A wire network of nine cells at flux 1/5 per square

1 2 · ·
· 3 4 5
6 7 8 ·
9 · · ·

Equal digits mark the unit squares of one cell, and thin wires follow the cells' outlines. With f = 1/5 flux quanta per square, bound the lowest eigenvalue λ of (−i d/ds − a)², where a is the vector potential along a wire and junctions are Kirchhoff. In a superconductor, λ sets the Little–Parks shift of Tc.

Bounds are rounded outwards (lower ones down, upper ones up). Percentages come from the printed bounds.

From the picture's lower left corner, the junctions are at A(1, 4), B(1, 3), C(2, 3), D(3, 3), E(1, 2), F(2, 2), G(3, 2), H(0, 1), I(1, 1), J(2, 1). A ring of length P whose flux is δ from an integer costs at least (2πδ/P)². Share out each wire's kinetic energy among rings:

cells enclosed | wires | P | flux | level | share | share×level ≥
1 | AB AB′ | 4 | 1/5 | π²/100 | 1/2 | 0.049
2 | AB AC BC | 4 | 1/5 | π²/100 | 1/6 | 0.016
5 | DG DG′ | 4 | 1/5 | π²/100 | 1/2 | 0.049
8 | FG FJ GJ | 4 | 1/5 | π²/100 | 1/6 | 0.016
9 | HI HI′ | 4 | 1/5 | π²/100 | 2/3 | 0.065
1, 2 | AB′ AC BC | 6 | 2/5 | 4π²/225 | 1/3 | 0.058
2, 3 | AB AC BE CF EF | 6 | 2/5 | 4π²/225 | 1/3 | 0.058
4, 5 | CD CF DG′ FG | 6 | 2/5 | 4π²/225 | 1/3 | 0.058
4, 8 | CD CF DG FJ GJ | 6 | 2/5 | 4π²/225 | 1/6 | 0.029
6, 7 | EF EH FJ HI IJ | 6 | 2/5 | 4π²/225 | 1/3 | 0.058
6, 9 | EH EI HI′ | 6 | 2/5 | 4π²/225 | 1/3 | 0.058
7, 8 | EF EI FG GJ IJ | 6 | 2/5 | 4π²/225 | 1/6 | 0.029
3, 4, 7 | BC BE CD DG EI FG FJ IJ | 8 | 3/5 | π²/100 | 1/6 | 0.016
3, 4, 8 | BC BE CD DG EF FJ GJ | 8 | 3/5 | π²/100 | 1/6 | 0.016
3, 7, 8 | BC BE CF EI FG GJ IJ | 8 | 3/5 | π²/100 | 1/6 | 0.016
1, 2, 3, 4, 5, 7, 8 | AB′ AC BE CD DG′ EI GJ IJ | 14 | 7/5 | 4π²/1225 | 1/6 | 0.005

No wire's shares may exceed 1 in all, and each wire collects share×level from every ring through it. The phase θ is for later.

wire | cells beside it | ℓ | θ = 2πf∫x dy | share used | cost per probability
AB | 1, 2 | 1 | −2π/5 | 1 | 0.049 + 0.016 + 0.058 = 0.123
AB′ | 1 | 3 | 0 | 1 | 0.049 + 0.058 + 0.005 = 0.112
AC | 2 | 2 | −4π/5 | 1 | 0.016 + 0.058 + 0.058 + 0.005 = 0.137
BC | 2, 3 | 1 | 0 | 1 | 0.016 + 0.058 + 0.016 + 0.016 + 0.016 = 0.122
BE | 3 | 1 | −2π/5 | 1 | 0.058 + 0.016 + 0.016 + 0.016 + 0.005 = 0.111
CD | 4 | 1 | 0 | 1 | 0.058 + 0.029 + 0.016 + 0.016 + 0.005 = 0.124
CF | 3, 4 | 1 | −4π/5 | 1 | 0.058 + 0.058 + 0.029 + 0.016 = 0.161
DG | 4, 5 | 1 | −6π/5 | 1 | 0.049 + 0.029 + 0.016 + 0.016 = 0.110
DG′ | 5 | 3 | −8π/5 | 1 | 0.049 + 0.058 + 0.005 = 0.112
EF | 3, 7 | 1 | 0 | 1 | 0.058 + 0.058 + 0.029 + 0.016 = 0.161
EH | 6 | 2 | 0 | 2/3 | 0.058 + 0.058 = 0.116
EI | 6, 7 | 1 | −2π/5 | 1 | 0.058 + 0.029 + 0.016 + 0.016 + 0.005 = 0.124
FG | 4, 8 | 1 | 0 | 1 | 0.016 + 0.058 + 0.029 + 0.016 + 0.016 = 0.135
FJ | 7, 8 | 1 | −4π/5 | 1 | 0.016 + 0.029 + 0.058 + 0.016 + 0.016 = 0.135
GJ | 8 | 2 | −6π/5 | 1 | 0.016 + 0.029 + 0.029 + 0.016 + 0.016 + 0.005 = 0.111
HI | 6, 9 | 1 | 0 | 1 | 0.065 + 0.058 = 0.123
HI′ | 9 | 3 | 2π/5 | 1 | 0.065 + 0.058 = 0.123
IJ | 7 | 1 | 0 | 1 | 0.058 + 0.029 + 0.016 + 0.016 + 0.005 = 0.124

The cheapest wire bounds the whole, so λ ≥ 0.110, set by DG. From above, London's trial state has constant modulus. If its phase winds (0, 0, 0, 0, 0, 0, 0, 0, 0) times around the cells, its loop currents 2πj obey Kirchhoff's equations, with lengths as resistances and winding − flux as the source:

4j₁ − j₂ = −1/5
−j₁ + 4j₂ − j₃ = −1/5
−j₂ + 4j₃ − j₄ − j₇ = −1/5
−j₃ + 4j₄ − j₅ − j₈ = −1/5
−j₄ + 4j₅ = −1/5
4j₆ − j₇ − j₉ = −1/5
−j₃ − j₆ + 4j₇ − j₈ = −1/5
−j₄ − j₇ + 4j₈ = −1/5
−j₆ + 4j₉ = −1/5

Thus j ≈ (−0.076441, −0.105764, −0.146617, −0.137811, −0.084453, −0.104771, −0.142891, −0.120175, −0.076193), and Σj×(right side) ≈ 0.199023. Times 4π², over the total length 27, this gives λ ≤ 0.2911. The windings (0, 0, 1, 0, 0, 0, 0, 0, 0) give the next-lowest value, 0.3315.

Solving on each wire gives an exact count. The levels below k² number Σ⌊kℓ/π⌋ plus the negative pivots of the Hermitian matrix with diagonal Σ cot kℓ and off-diagonals −Σexp(iθ)/sin kℓ.

Here every kℓ is below π, so only the pivots count.

k | pivots, A to J | count
0.4808 | 2.74, 3.31, 4.16, 2.84, 4.21, 4.91, 1.18, 2.27, 1.08, 0.0041 | 0
0.4809 | 2.74, 3.31, 4.16, 2.84, 4.21, 4.91, 1.17, 2.27, 1.07, −0.0050 | 1

The count gives 0.231168 ≤ λ ≤ 0.231265. The rings reach 48% of that upper bound, and London's exceeds it by 26%.

The three methods at this and other fields:

flux f | rings' bound, best shares | λ | London's bound | windings
1/12 | 0.0291 | 0.0501 to 0.0502 | 0.0506 | (0, 0, 0, 0, 0, 0, 0, 0, 0)
1/6 | 0.102 | 0.191 to 0.192 | 0.203 | (0, 0, 0, 0, 0, 0, 0, 0, 0)
1/5 | 0.118 | 0.231168 to 0.231265 | 0.292 | (0, 0, 0, 0, 0, 0, 0, 0, 0)
1/4 | 0.184 | 0.301 to 0.302 | 0.388 | (0, 0, 1, 0, 0, 0, 0, 0, 0)
1/3 | 0.137 | 0.413 to 0.414 | 0.521 | (0, 0, 0, 1, 0, 0, 1, 0, 0)
5/12 | 0.217 | 0.469 to 0.470 | 0.567 | (0, 1, 0, 1, 0, 0, 1, 0, 0)
1/2 | 0.323 | 0.485 to 0.486 | 0.565 | (0, 1, 0, 1, 0, 0, 1, 0, 1)